Exactly solvable pieces for the spin-1/2 Heisenberg model on the stacked prismatic pentagonal lattice, J = (−1/2, 1, 3/4, 1/2, 1/4)

Spins 1/2 sit on the infinite stacked prismatic pentagonal lattice (identical layers directly above each other). Its 3D cell has three sites (A, B1, B2), and B2(−1,0,0) is B2 shifted by (−1,0,0) cells. Each cell's eight bonds form five symmetry classes:
class 1, J₁ = −1/2: B1–B2, B1–B2(−1,0,0) (in a layer, making chains)
class 2, J₂ = 1: A–B1, A–B2(0,−1,0) (in a layer, making three-site paths)
class 3, J₃ = 3/4: A–A(1,0,0) (in a layer, making chains)
class 4, J₄ = 1/2: B1–B1(0,0,1), B2–B2(0,0,1) (between layers, making chains)
class 5, J₅ = 1/4: A–A(0,0,1) (between layers, making chains)
H = Σ J Sᵢ·Sⱼ counts each bond once, with ħ = 1. Bound the ground-state energy per site, e.

Decimal bounds are rounded outwards (lower ones down, upper ones up). Gaps and percentages come from the printed numbers.

Let cₖ be the mean of ⟨S·S⟩ over class k. The classes have 2/3, 2/3, 1/3, 2/3 and 1/3 bonds per site, so e = −(1/3)c₁ + (2/3)c₂ + (1/4)c₃ + (1/3)c₄ + (1/12)c₅. An operator inequality on a small piece, averaged over its symmetry copies, constrains c₁, c₂, c₃, c₄ and c₅ in any state. Minimizing e under such constraints gives a lower bound. A piece's sites are numbered as listed, and a sum of spins shares its letter with its quantum number.

Single bonds allow −3/4 ≤ c₁, c₂, c₃, c₄, c₅ ≤ 1/4, so e ≥ −13/12, with the optimum c = (1/4, −3/4, −3/4, −3/4, −3/4).

Stars.
(a) On the three-arm star {A, B1, A(1,0,0), B2(0,−1,0)}, K = S₂+S₃+S₄ and T = S₁+K give S₁·K = (1/2)T(T+1) − (1/2)K(K+1) − 3/8, with minimum −5/4 at (K, T) = (3/2, 1) (next −3/4 at (1/2, 0), then 1/4 at (1/2, 1)). Its bonds 1–2, 1–4 (class 2) and 1–3 (class 3) give 2c₂ + c₃ ≥ −5/4, which the last optimum's −9/4 violates.
(b) The three-arm star {A, B1, A(0,0,1), B2(0,−1,0)} has the levels of (a). Its bonds 1–2, 1–4 (class 2) and 1–3 (class 5) give 2c₂ + c₅ ≥ −5/4, which the last optimum's −9/4 violates.
(c) The three-arm star {B1, A, B1(0,0,1), B1(0,0,−1)} has the levels of (a). Its bonds 1–2 (class 2) and 1–3, 1–4 (class 4) give c₂ + 2c₄ ≥ −5/4, which the last optimum's −9/4 violates.
(d) On the four-arm star {A, B1, A(1,0,0), A(−1,0,0), B2(0,−1,0)}, K = S₂+S₃+S₄+S₅ and T = S₁+K give S₁·K = (1/2)T(T+1) − (1/2)K(K+1) − 3/8, with minimum −3/2 at (K, T) = (2, 3/2) (next −1 at (1, 1/2), then 0 at (0, 1/2)). Its bonds 1–2, 1–5 (class 2) and 1–3, 1–4 (class 3) give 2c₂ + 2c₃ ≥ −3/2, which the last optimum's −3 violates.
By c₁ ≤ 1/4, (a), (b), (c) and (d), e = (1/3)(−c₁) + (1/12)(2c₂ + c₃) + (1/12)(2c₂ + c₅) + (1/6)(c₂ + 2c₄) + (1/12)(2c₂ + 2c₃) ≥ −1/12 − 5/48 − 5/48 − 5/24 − 1/8 = −5/8, now at c = (1/4, −1/2, −1/4, −3/8, −1/4).

Complete multipartite pieces.
(e) On the square {A, B1(0,0,1), B1, A(0,0,1)} (opposite corners first), K = S₁+S₂, L = S₃+S₄ and T = K+L give K·L = (1/2)T(T+1) − (1/2)L(L+1) − (1/2)K(K+1), with minimum −2 at (K, L, T) = (1, 1, 0) (next −1 at (1, 1, 1)). Its bonds 1–3, 2–4 (class 2), 2–3 (class 4) and 1–4 (class 5) give 2c₂ + c₄ + c₅ ≥ −2, which the last optimum's −13/8 satisfies.
They gain nothing, as c = (1/4, −1/2, −1/4, −3/8, −1/4) still satisfies all 3 inequalities kept for these pieces. The others are 2c₃ + 2c₅ ≥ −2, from equal weights on the square {A, A(1,0,1), A(1,0,0), A(0,0,1)} (opposite corners first); and 2c₁ + 2c₄ ≥ −2, from equal weights on the square {B1, B2(0,0,1), B2, B1(0,0,1)} (opposite corners first).

Trial states give upper bounds.
Point the spins in a plane, with A at 0°, B1 at 180°, B2 at 110°, and turn them by 220°, 290° and 180° per cell along the three axes. Then c₁ = (1/4)cos 70°, c₂ = (1/4)cos 180°, c₃ = (1/4)cos 140°, c₄ = (1/4)cos 180° and c₅ = (1/4)cos 180°, so e ≤ −0.3472.
Put B1 and B2 down and A up, reversing with each step along the first or third axis. Then 1 of 2, 2 of 2, 1 of 1, 2 of 2 and 1 of 1 bonds are antiparallel, so c = (0, −1/4, −1/4, −1/4, −1/4) and e ≤ −1/3 < −0.3333.
On each antiparallel bond of class 2, 3 or 4, with i up and j down, now apply exp(−2iθ SˣᵢSʸⱼ), and write s = sin θ, u = cos θ. These gates commute, and a partner of spin S shortens a site's mean spin by u^(2S). Summing 2S over a site's partners gives m = 4 (A) and 3 (B1, B2). With g = uᵐ⁻¹, a gated bond's ⟨S·S⟩ is multiplied by gᵢgⱼ + s(gᵢ + gⱼ), and any other's by u^(2S) for each partner that its ends don't share:
  c₁ = 0
  c₂ = −(1/4)u⁵ − (1/4)su² − (1/4)su³
  c₃ = −(1/4)u⁶ − (1/2)su³
  c₄ = −(1/4)u⁴ − (1/2)su²
  c₅ = −(1/4)u⁸
At s = 0.29, c ≈ (0, −0.3307, −0.3192, −0.3425, −0.1759) and e ≤ −0.4290.
Or isolate the two-arm star {A, B1, B2(0,−1,0)}, repeated in every cell. Rotation-averaged ground states make all other bonds vanish. On {A, B1, B2(0,−1,0)}, K = S₂+S₃ and T = S₁+K give S₁·K = (1/2)T(T+1) − (1/2)K(K+1) − 3/8, with minimum −1 at (K, T) = (1, 1/2). So e ≤ (−1)/3 = −1/3 < −0.3333.

Each row keeps the pieces above it, except in the last column. Gaps run from the exact fractions above to the −0.4290 of the gated state, relative to its magnitude.
pieces added | inequalities kept for these pieces (the strongest for each left side) | e ≥ | gap | e ≥ from these and single bonds
single bonds | 10 | −1.0834 | 153% | −1.0834
stars | 29 | −0.6250 | 46% | −0.6250
complete multipartite pieces | 3 | −0.6250 | 46% | −1.0000
The last column also rests on:
  for complete multipartite pieces, e = (1/3)(−c₁) + (1/2)c₂ + (1/4)c₃ + (1/4)c₄ + (1/12)(2c₂ + c₄ + c₅) ≥ −1/12 − 3/8 − 3/16 − 3/16 − 1/6 = −1
Of the inequalities kept in all rows together, 25 aren't printed above, as no bound in the table needs them.

So −0.6250 ≤ e ≤ −0.4290. The gated state leaves slack 0.2500 in c₁ ≤ 1/4, 0.2694 in (a), 0.4127 in (b), 0.2343 in (c) and 0.2002 in (d). Multiplied by 1/3, 1/12, 1/12, 1/6 and 1/12, that is 43%, 11%, 18%, 20% and 9% of the gap of 0.1960 (101% in all, owing to rounding). With e ≤ −0.4290, single bonds and the lettered inequalities force c₁ ≥ −0.338; c₂ ≤ 0.226; −0.738 ≤ c₄ ≤ 0.213.

Varying J₃ alone also uses:
  2c₂ ≥ −1, from equal weights on the two-arm star {A, B1, B2(0,−1,0)}
  2c₃ + c₅ ≥ −5/4, from equal weights on the three-arm star {A, A(1,0,0), A(−1,0,0), A(0,0,1)}
  2c₂ + 2c₃ + 2c₅ ≥ −2, from equal weights on the six-arm star {A, B1, A(1,0,0), A(−1,0,0), A(0,0,1), A(0,0,−1), B2(0,−1,0)}
The bound is then a broken line:
J₃ | optimal c | e ≥
0 to 3/2 | (1/4, −1/2, −1/4, −3/8, −1/4) | −9/16 − (1/12)J₃
3/2 to 2 | (1/4, −1/4, −1/2, −1/2, −1/4) | −7/16 − (1/6)J₃